Covering a molecule with small reduced density matrices: three C–H σ bonds and one empty orbital of dimethylzinc

Dimethylzinc (C₂H₆Zn, SMILES C[Zn]C, with its heavy atoms numbered from the left). Bond lengths in Å: C1–H4, C1–H5, C1–H6 1.09. We keep 6 electrons in 7 localized RHF/def2-SVP orbitals, and freeze the other 42. Filled in the mean field: 1 = σ(C1–H4), 2 = σ(C1–H5), 3 = σ(C1–H6). Empty: 4 = p(Zn), 5 = σ*(C1–H4), 6 = σ*(C1–H5), 7 = σ*(C1–H6).

H = Σ h_pq E_pq + ½ Σ (pq|rs)(E_pq E_rs − δ_qr E_ps), where E_pq = a_p†a_q + b_p†b_q, and a and b annihilate up and down electrons. Our bounds are for this finite model, defined by these rounded integrals, with h_pq = h_qp, (pq|rs) = (qp|rs) = (rs|pq) and all others zero. Repulsion integrals under 15 were replaced by their mean field. All energies are in millihartree.
h11 = −2881, h22 = −2881, h33 = −2882, h44 = −1032, h55 = −2063, h66 = −2063, h77 = −2063, h12 = −149, h13 = −149, h14 = 27, h15 = −329, h16 = −55, h17 = −55, h23 = −149, h24 = 27, h25 = −55, h26 = −329, h27 = −55, h34 = −142, h35 = −55, h36 = −55, h37 = −329, h45 = −12, h46 = −12, h47 = 25, h56 = 53, h57 = 53, h67 = 53
(11|11) = 681, (11|22) = 401, (11|33) = 401, (11|44) = 206, (11|55) = 628, (11|66) = 416, (11|77) = 416, (22|22) = 681, (22|33) = 401, (22|44) = 206, (22|55) = 416, (22|66) = 628, (22|77) = 416, (33|33) = 682, (33|44) = 213, (33|55) = 416, (33|66) = 416, (33|77) = 628, (44|44) = 340, (44|55) = 206, (44|66) = 206, (44|77) = 212, (55|55) = 633, (55|66) = 433, (55|77) = 433, (66|66) = 633, (66|77) = 433, (77|77) = 634
(12|12) = 17, (13|13) = 17, (15|15) = 150, (16|16) = 20, (17|17) = 20, (23|23) = 17, (25|25) = 20, (26|26) = 150, (27|27) = 20, (35|35) = 20, (36|36) = 20, (37|37) = 150, (56|56) = 22, (57|57) = 22, (67|67) = 22
(11|12) = 21, (11|13) = 21, (11|14) = −27, (11|25) = 27, (11|26) = 90, (11|34) = 22, (11|35) = 27, (11|37) = 90, (11|67) = −21, (22|12) = 21, (22|15) = 90, (22|16) = 27, (22|23) = 21, (22|24) = −27, (22|34) = 22, (22|36) = 27, (22|37) = 90, (22|57) = −21, (33|13) = 21, (33|15) = 90, (33|17) = 27, (33|23) = 21, (33|26) = 90, (33|27) = 27, (33|34) = 55, (33|56) = −21, (44|15) = 21, (44|26) = 21, (44|37) = 17, (55|14) = −25, (55|25) = 20, (55|26) = 100, (55|34) = 25, (55|35) = 20, (55|37) = 100, (55|67) = −15, (66|15) = 100, (66|16) = 20, (66|24) = −25, (66|34) = 25, (66|36) = 20, (66|37) = 100, (66|57) = −15, (77|15) = 100, (77|17) = 20, (77|26) = 100, (77|27) = 20, (77|34) = 49, (77|56) = −15
(12|16) = 16, (12|25) = 16, (12|56) = 15, (13|17) = 16, (13|35) = 16, (13|57) = 15, (15|26) = 39, (15|37) = 39, (16|56) = 18, (17|57) = 18, (23|27) = 16, (23|36) = 16, (23|67) = 15, (25|56) = 18, (26|37) = 39, (27|67) = 18, (35|57) = 18, (36|67) = 18, (37|47) = 20

We want to raise a lower bound on the energy E of the lowest singlet by treating small clusters of orbitals exactly. Which clusters should they be, and how much does it matter that they agree where they overlap? The variational 2-RDM (two-electron reduced density matrix) lower bound, or bootstrap, is a semidefinite program. Its unknowns are the one- and two-body moments (expectation values), and it minimizes ⟨H⟩ under conditions that the true state meets. The moments that it finds, the minimizer, need not be those of any state. They can be taken real, and averaged over spin rotations. We start with the sum rules ⟨N⟩ = 6, ⟨E_pq N⟩ = 6⟨E_pq⟩ and ⟨S²⟩ = 0, and with ⟨O†O⟩ ≥ 0 for every O that removes two electrons (the P condition), adds two (Q) or moves one (G). At each step we try several further conditions, and keep the cheapest that gains at least nine tenths as much as the best.

For orbital 1, say, α1 = a1†a1, β1 = b1†b1, α1′ = 1 − α1, n1 = E11, m1 = 2 − n1, S1 is its spin, and s1 and d1 project on single and double occupation. A configuration lists the number of electrons in each orbital. The upper bound comes from a trial state, here the lowest singlet eigenvector, at −10581.965. Its main configurations, with their weights rounded down, are 2220000 97.3%, 0220200 0.73%, 2020020 0.73%, 2200002 0.73%, 1210101 0.10%, 2110011 0.10%. Numbers are computed in floating point unless they are called proved. Proved bounds are rounded outwards. Unproved energies and gains can be off by 1 in their last digit, as we round them so that they add up. Working uses the printed numbers, an expectation value given without working uses the unrounded moments, and a 0 may be a small number rounded.

Step 1. P, Q and G give −10584.078, which leaves a gap of 2.113. We show a few of the moments, rounded, in units of 10⁻⁴. We mostly pick ones that differ a lot from the trial state's, or that a test below depends on.
moment | meaning | trial state | minimizer
m1m2 | holes in σ(C1–H4) times holes in σ(C1–H5) | 17 | 61
m1n5 | holes in σ(C1–H4) times electrons in σ*(C1–H4) | 328 | 358
n5n7 | electrons in σ*(C1–H4) times electrons in σ*(C1–H6) | 15 | 60
n6n7 | electrons in σ*(C1–H5) times electrons in σ*(C1–H6) | 15 | 60
E21² | a pair from σ(C1–H4) to σ(C1–H5) | 30 | 70
E51² | a pair from σ(C1–H4) to σ*(C1–H4) | −1726 | −1761
E73² | a pair from σ(C1–H6) to σ*(C1–H6) | −1726 | −1761
Against the trial state, the minimizer changes the terms of H that move no electrons by +2.88. Among the others, it saves most on moving a pair from σ(C1–H6) to σ*(C1–H6) (−0.53), then a pair from σ(C1–H4) to σ*(C1–H4) (−0.53), then a pair from σ(C1–H5) to σ*(C1–H5) (−0.53).
With K = n4 + n5 + n6 + n7 electrons excited, ⟨K(K − 1)⟩/⟨K⟩ would be 1 for double excitations alone. It is 1.04 in the trial state and 1.53 in the minimizer, whose excitations come in larger bunches.

Erdahl's T1 condition is ⟨O†O + OO†⟩ ≥ 0 for any sum O of products of three annihilators. The three-body terms cancel. T2 is like T1, but for products of a creator followed by two annihilators. The negative eigenvalues of the whole T1 matrix, over spin orbitals, add up to −428 in those units, with most weight on products of the orbitals 357 (5%), 367 (5%), 157 (5%) and 267 (5%). Those of T2 add up to −2296, led by 5†26 (3%), 6†15 (3%), 7†15 (3%) and 7†26 (3%).

To find the numbered tests, we scan thousands of simple inequalities at the minimizer, and pick a few that it breaks, favouring short ones with a large estimated gain.

(1) This tests the amplitude for moving a pair from σ(C1–H4) to σ(C1–H5) with the T2 operators u = b1†a2a6 and v = b2†a1a6, writing (u,v) for ⟨u†v + vu†⟩.
(u,u) = ⟨β1′α2α6 + β1α2′α6′⟩ = ⟨α2′ − β1′α2′ + β1′α6 − α2′α6⟩ = 96 − 18 + 18 − 94 = 2
(v,v) = ⟨α1β2′α6 + α1′β2α6′⟩ = ⟨α1′ − α1′β2′ − α1′α6 + β2′α6⟩ = 96 − 18 − 14 + 85 = 149
(u,v) = ⟨−a2†b2†b1a1⟩ = −35
For O = 5u + v, (O,O) = 25(2) + 149 + 10(−35) = −151, which is impossible. The trial state gives 76.

(2) This tests the amplitude for moving a pair from σ(C1–H4) to σ(C1–H5) with the T1 operators u = a1b1a5 and v = a2b2a5.
(u,u) = ⟨α1β1α5 + α1′β1′α5′⟩ = ⟨α5 + α1′β1′ − α1′α5 − β1′α5⟩ = 96 + 85 − 94 − 85 = 2
(v,v) = ⟨α2β2α5 + α2′β2′α5′⟩ = ⟨α5 + α2′β2′ − α2′α5 − β2′α5⟩ = 96 + 85 − 14 − 18 = 149
(u,v) = ⟨a2†b2†b1a1⟩ = 35
For O = 6u − v, (O,O) = 36(2) + 149 − 12(35) = −199, which is impossible. The trial state gives 83.

We can ask that a few orbitals have a positive reduced density matrix, with only the electron numbers and spins that the other orbitals can complete. Its higher moments are new unknowns, shared with any other condition on those orbitals.
A condition's cost is its number of Lagrange multipliers: one for an equation or inequality, and r(r + 1)/2 for each spin block with r rows, which makes 3724 for P, Q and G. Its least eigenvalue is that of its matrix at the current minimizer, in the moments' units, with a row for each distinct product of operators. Its gain is the rise in the bound when we add it and solve again. A density matrix has a row for each allowed state. Higher moments are chosen to make the least eigenvalue as large as possible, even where kept conditions share them.
We rank the small sets of orbitals by an estimate of their gain, and try the leading ones and a few others.
condition | cost | least eigenvalue | gain
density matrix of {1,2,5} | 105 | −0.75 | 0.212
density matrix of {1,2,6} | 105 | −0.75 | 0.212
density matrix of {1,3,7} | 105 | −0.75 | 0.208
density matrix of {2,3,7} | 105 | −0.75 | 0.208
density matrix of {3,6,7} | 105 | −0.71 | 0.183
We keep the density matrix of {1,2,5}, and the gap falls to 1.901.

T2′ extends T2 by letting each of its two squares add its own single annihilators, on any of the same orbitals, to O. Braces limit O to some orbitals. Doublet or quartet limits O to that spin. Occupation probabilities are only the diagonal of a density matrix: each pattern of up and down electrons on the orbitals gets a nonnegative probability. Three-positivity is ⟨O†O⟩ ≥ 0 for every O with terms of degree one and three, with the three-body moments as new unknowns.
How much of that density matrix was needed? Each of these follows from it, and is tried in its place.
condition | cost | least eigenvalue | gain | part of its gain
occupation probabilities of {1,2,5} | 36 | 0.05 | 0.000 | 0%
T1 on {1,2,5} | 37 | −6.4 | 0.139 | 66%
quartet T2 on {1,2,5} | 45 | −6.8 | 0.062 | 29%
density matrices of {1,2}, {1,5} and {2,5} | 45 | −0.88 | 0.001 | under 1%
T2′ on {1,2,5} | 606 | −9.9 | 0.183 | 86%
T1 on {1,2,5} plus T2′ on {1,2,5} | 643 | – | 0.187 | 88%
three-positivity on {1,2,5} | 1094 | −5.7 | 0.197 | 93%

Step 2. The unit is now 10⁻⁵.
moment | meaning | trial state | minimizer
d7 | σ*(C1–H6) doubly occupied | 784 | 866
m2m3 | holes in σ(C1–H5) times holes in σ(C1–H6) | 167 | 703
n5n7 | electrons in σ*(C1–H4) times electrons in σ*(C1–H6) | 150 | 668
S2·S7 | spin correlation of σ(C1–H5) and σ*(C1–H6) | 10 | 87
E62² | a pair from σ(C1–H5) to σ*(C1–H5) | −17264 | −17657
⟨K(K − 1)⟩/⟨K⟩ is 1.50, against 1.04 in the trial state.

(3) W = S3·S7 − S2·S7 vanishes unless σ*(C1–H6) has an unpaired electron. If only orbital 3 has one too, W ≥ −¾, and if only 2 has, W ≥ −¼. If both have, W is 0 in the quartet and ±½√3 in the doublets. So, rounding down, W ≥ −⅞ s7.
⟨⅞ s7 + S3·S7 − S2·S7⟩ = ⅞(197) + (−132) − 87 ≈ −47, which is impossible. The trial state gives 25.6.

(4) This tests the amplitude for moving a pair from σ(C1–H5) to σ(C1–H6) with the T2 operators u = a2†a3a7 and v = b3†b2a7.
(u,u) = ⟨α2′α3α7 + α2α3′α7′⟩ = ⟨α3′ − α2′α3′ + α2′α7 − α3′α7⟩ = 966 − 143 + 138 − 943 = 18
(v,v) = ⟨β2β3′α7 + β2′β3α7′⟩ = ⟨β2′ − β2′β3′ − β2′α7 + β3′α7⟩ = 953 − 143 − 196 + 855 = 1469
(u,v) = ⟨a3†b3†b2a2⟩ = 349
For O = 5u − v, (O,O) = 25(18) + 1469 − 10(349) = −1571, which is impossible. The trial state gives 1037.

An independent density matrix keeps its higher moments to itself, which matters only if it has two or more orbitals in common with another.
condition | cost | least eigenvalue | gain if independent | gain
density matrix of {1,2,6} | 105 | −2.9 | 0.068 | 0.068
density matrix of {2,3,5} | 105 | −7.6 | 0.018 | 0.022
density matrix of {2,3,7} | 105 | −9.9 | – | 0.277
density matrix of {2,6,7} | 105 | −8.4 | – | 0.222
density matrix of {3,5,7} | 105 | −7.2 | – | 0.184
We keep the density matrix of {2,3,7}, and the gap falls to 1.624.

Step 3. The unit is now 10⁻⁴.
moment | meaning | trial state | minimizer
m1m3 | holes in σ(C1–H4) times holes in σ(C1–H6) | 17 | 82
m1n5 | holes in σ(C1–H4) times electrons in σ*(C1–H4) | 328 | 354
m1n7 | holes in σ(C1–H4) times electrons in σ*(C1–H6) | 20 | 85
E31² | a pair from σ(C1–H4) to σ(C1–H6) | 30 | 73
E73² | a pair from σ(C1–H6) to σ*(C1–H6) | −1726 | −1762
⟨K(K − 1)⟩/⟨K⟩ is 1.45, against 1.04 in the trial state.

The negative eigenvalues of T1 add up to −396, led by 135 (7%), 137 (7%), 157 (6%) and 357 (6%). Those of T2 add up to −1844, led by 3†15 (4%), 1†37 (4%), 7†15 (3%) and 5†37 (3%).

(5) This tests the amplitude for moving a pair from σ(C1–H4) to σ(C1–H6) with the T1 operators u = a1b1a5 and v = a3b3a5.
(u,u) = ⟨α1β1α5 + α1′β1′α5′⟩ = ⟨α5 + α1′β1′ − α1′α5 − β1′α5⟩ = 96 + 85 − 93 − 84 = 4
(v,v) = ⟨α3β3α5 + α3′β3′α5′⟩ = ⟨α5 + α3′β3′ − α3′α5 − β3′α5⟩ = 96 + 85 − 18 − 25 = 138
(u,v) = ⟨a3†b3†b1a1⟩ = 37
For O = 5u − v, (O,O) = 25(4) + 138 − 10(37) = −132, which is impossible. The trial state gives 81.

condition | cost | least eigenvalue | gain if independent | gain
density matrix of {1,3,5} | 105 | −1.2 | 0.205 | 0.220
density matrix of {1,3,7} | 105 | −1.2 | 0.200 | 0.216
density matrix of {1,5,7} | 105 | −0.95 | 0.157 | 0.165
density matrix of {2,6,7} | 105 | −0.21 | 0.045 | 0.045
density matrix of {3,5,7} | 105 | −0.96 | 0.154 | 0.163
density matrix of {5,6,7} | 105 | 0.07 | – | 0.000
We keep the density matrix of {1,3,5}, and the gap falls to 1.404.

Step 4. The unit is now 10⁻⁵.
moment | meaning | trial state | minimizer
m2m3 | holes in σ(C1–H5) times holes in σ(C1–H6) | 167 | 477
m2n6 | holes in σ(C1–H5) times electrons in σ*(C1–H5) | 3276 | 3478
m3n5 | holes in σ(C1–H6) times electrons in σ*(C1–H4) | 195 | 504
E62² | a pair from σ(C1–H5) to σ*(C1–H5) | −17264 | −17567
E73² | a pair from σ(C1–H6) to σ*(C1–H6) | −17257 | −17579
Against the trial state, the minimizer changes the terms of H that move no electrons by +2.78. Among the others, it saves most on moving a pair from σ(C1–H6) to σ*(C1–H6) (−0.48), then a pair from σ(C1–H5) to σ*(C1–H5) (−0.45), then a pair from σ(C1–H4) to σ*(C1–H4) (−0.43).
⟨K(K − 1)⟩/⟨K⟩ is 1.32, against 1.04 in the trial state.

(6) This tests the amplitude for moving a pair from σ(C1–H5) to σ(C1–H6) with the T2 operators u = b3†a2a6 and v = b2†a3a6.
(u,u) = ⟨α2β3′α6 + α2′β3α6′⟩ = ⟨α2′ − α2′β3′ − α2′α6 + β3′α6⟩ = 943 − 132 − 921 + 116 = 6
(v,v) = ⟨β2′α3α6 + β2α3′α6′⟩ = ⟨α3′ − β2′α3′ + β2′α6 − α3′α6⟩ = 958 − 132 + 818 − 96 = 1548
(u,v) = ⟨−a3†b3†b2a2⟩ = −201
For O = 8u + v, (O,O) = 64(6) + 1548 + 16(−201) = −1284, which is impossible. The trial state gives 914.

condition | cost | least eigenvalue | gain if independent | gain
density matrix of {1,2,6} | 105 | −2.8 | 0.065 | 0.066
density matrix of {1,3,7} | 105 | −3.0 | 0.044 | 0.051
density matrix of {1,5,7} | 105 | −3.0 | 0.029 | 0.040
density matrix of {2,3,6} | 105 | −3.0 | 0.072 | 0.072
density matrix of {2,5,6} | 105 | −2.0 | 0.059 | 0.060
density matrix of {3,5,7} | 105 | −2.0 | 0.032 | 0.036
We keep the density matrix of {2,3,6}, and the gap falls to 1.332.

In one more step we solve with 4 conditions, but the one that we would keep narrows the gap by only 5%. We stop without it.

These four additions cost 420. Leaving out each addition in turn would lose 0.252, 0.065, 0.256 and 0.072. For comparison, P, Q and G would leave 1.137 with the density matrices of all triples at a cost of 3675, or 0.377 with all of T1 at a cost of 6958, or 0.034 with all of T2′ at a cost of 74781.

For the conditions that we kept, the Lagrange multipliers write H as a constant plus terms with nonnegative expectation values (a sum-of-squares certificate, too long to print). Rounding them and the trial state, checking in exact arithmetic and rounding the result outwards proves −10583.297 ≤ E ≤ −10581.964.
Evaluating the certificate in the trial state shows where the remaining gap is, rounded so as to add up: 0.108 in P, 0.109 in Q, 0.704 in G, 0.133 in the density matrix of {1,2,5}, 0.070 in the density matrix of {2,3,7}, 0.131 in the density matrix of {1,3,5} and 0.077 in the density matrix of {2,3,6}.